Bounds on the spin states of a dimer of σ-, π- and δ-bonded ions with 14 electrons

The cluster has eight orbitals and 14 electrons, with model parameters in eV:
- ion A: orbitals σ, π, π′ and δ at ε = 0, with σ raised by 0.3; U = 1.5, J = 0.3
- ion B: orbitals σ, π, π′ and δ at ε = −0.5, with σ raised by 0.3; U = 1.5, J = 0.3
Each atom has Σ εᵢnᵢ + U Σ nᵢ↑nᵢ↓, plus Kanamori's (U − 5J/2)nᵢnⱼ − 2J Sᵢ·Sⱼ + J(c†ᵢ↑c†ᵢ↓cⱼ↓cⱼ↑ + h.c.) for each pair of its orbitals. The hopping −t Σσ (c†ᵢσ cⱼσ + h.c.) has t = 1.6 for A(σ)–B(σ); t = 0.8 for A(π)–B(π) and A(π′)–B(π′); t = 0.2 for A(δ)–B(δ).

E(S) is this finite model's lowest energy with total spin S, measured from 33.1 eV, the rounded minimum without hopping. Which spin is lowest, and how much of the Hilbert space does a proof need?

Bounds are rounded outwards (lower ones down, upper ones up). Unless stated otherwise, differences and percentages come from the printed numbers.

Write n(s) for an atom with n electrons and spin s. The atomic multiplets used below are
- A: 6(1) at 12.9; 6(0) at 13.306, 13.8 and 14.894; 7(1/2) at 18.3 and 18.6; 8(0) at 24.6
- B: 6(1) at 9.9; 6(0) at 10.306, 10.8 and 11.894; 7(1/2) at 14.8 and 15.1; 8(0) at 20.6

Sort the states of spin S into classes by the multiplet on each atom. If a state's parts have lengths xₖ, then ⟨H⟩ ≥ Σ fₖxₖ² − 2Σ τₖₗxₖxₗ, where fₖ is class k's atomic energy and τₖₗ, for l < k, is the norm of the hopping between two classes. So this comparison matrix's lowest eigenvalue bounds E(S) from below. H also conserves the parity of the electron count in each of {A(σ), B(σ)}, {A(π), B(π)}, {A(π′), B(π′)} and {A(δ), B(δ)}, so each parity sector can have its own matrix, and E(S) is at least the least of their bounds. Numerically a lowest state lies in (even, even, even, even) for S = 0 and (odd, odd, even, even) for S = 1. There the matrix has eight classes for S = 0 and four classes for S = 1.

class | A B | f | τ to earlier rows, S = 0 | τ to earlier rows, S = 1 | x² at the bound, S = 0 | true weight
1 | 7(1/2) 7(1/2) | 0 | – | no such state | 0.560 | 0.598
2 | 7(1/2) 7(1/2) | 18.3 + 15.1 − 33.1 = 0.3 | no such state | – | – | –
3 | 7(1/2) 7(1/2) | 18.6 + 14.8 − 33.1 = 0.3 | no such state | – | – | –
4 | 6(1) 8(0) | 0.4 | no such state | 0.800 to 2, 1.60 to 3 | – | –
5 | 7(1/2) 7(1/2) | 0.6 | – | no such state | 0.037 | 0.001
6 | 6(0) 8(0) | 0.806 | 2.12 to 1, 0.328 to 5 | no such state | 0.224 | 0.237
7 | 6(0) 8(0) | 1.3 | 1.13 to 5 | no such state | 0.003 | 0.00002
8 | 8(0) 6(1) | 1.4 | no such state | 1.60 to 2, 0.800 to 3 | – | –
9 | 8(0) 6(0) | 1.806 | 2.12 to 1, 0.328 to 5 | no such state | 0.135 | 0.141
10 | 8(0) 6(0) | 2.3 | 1.13 to 5 | no such state | 0.002 | 0.00002
11 | 6(0) 8(0) | 2.394 | 0.790 to 1, 0.879 to 5 | no such state | 0.023 | 0.014
12 | 8(0) 6(0) | 3.394 | 0.790 to 1, 0.879 to 5 | no such state | 0.016 | 0.009

With their entries unrounded, the matrices' lowest eigenvalues are at least −2.676 and −1.864. Next, keep all states below a cut in f. Alone they give an upper bound. Keeping their coupling to the rest, whose own block is replaced by floors from its comparison matrix, gives a lower bound. For S = 0 the cuts keep 17 and 35 of 36 states. The last row is a verified diagonalization, and the others took 0.1 s in all.

method | E(0) | E(1)
classes by charge alone | ≥ −2.639 | ≥ −2.154
classes by multiplet | ≥ −2.676 | ≥ −1.864
classes by multiplet and parity | ≥ −2.676 | ≥ −1.864
cut at 1 eV | [−2.585, −1.773] | [−1.864, −1.439]
cut at 3 eV | [−2.585, −2.529] | [−1.864, −1.863]
all states | [−2.5841, −2.5840] | [−1.8636, −1.8635]

For S = 0 the multiplet bound in the sector shown misses the last row's upper end by 0.092 eV, or 3.6% of |E(0)|, which measures the gain from hopping. Making the true state's couplings between classes all negative accounts for 86% of the unrounded slack; that part is interference around loops of classes. Finer classes needn't help: for S = 0, splitting the charge classes by multiplet lowers the bound. The ground state is a singlet, and the triplet is 720.4 to 720.6 meV higher. Given its upper bound, the rows down to classes by charge alone already exclude the other spin shown.

With every hopping scaled, the bound by multiplet and parity and a numerical eigenvector give these brackets.

factor | E(0) | E(1) | width/|E(0)|
0.25 | [−0.3940, −0.3884] | [−0.15328, −0.15327] | 1.4%
0.5 | [−1.099, −1.071] | [−0.70530, −0.70529] | 2.6%
1.5 | [−4.314, −4.146] | [−3.04527, −3.04526] | 4.1%
2 | [−5.971, −5.725] | [−4.23509, −4.23508] | 4.3%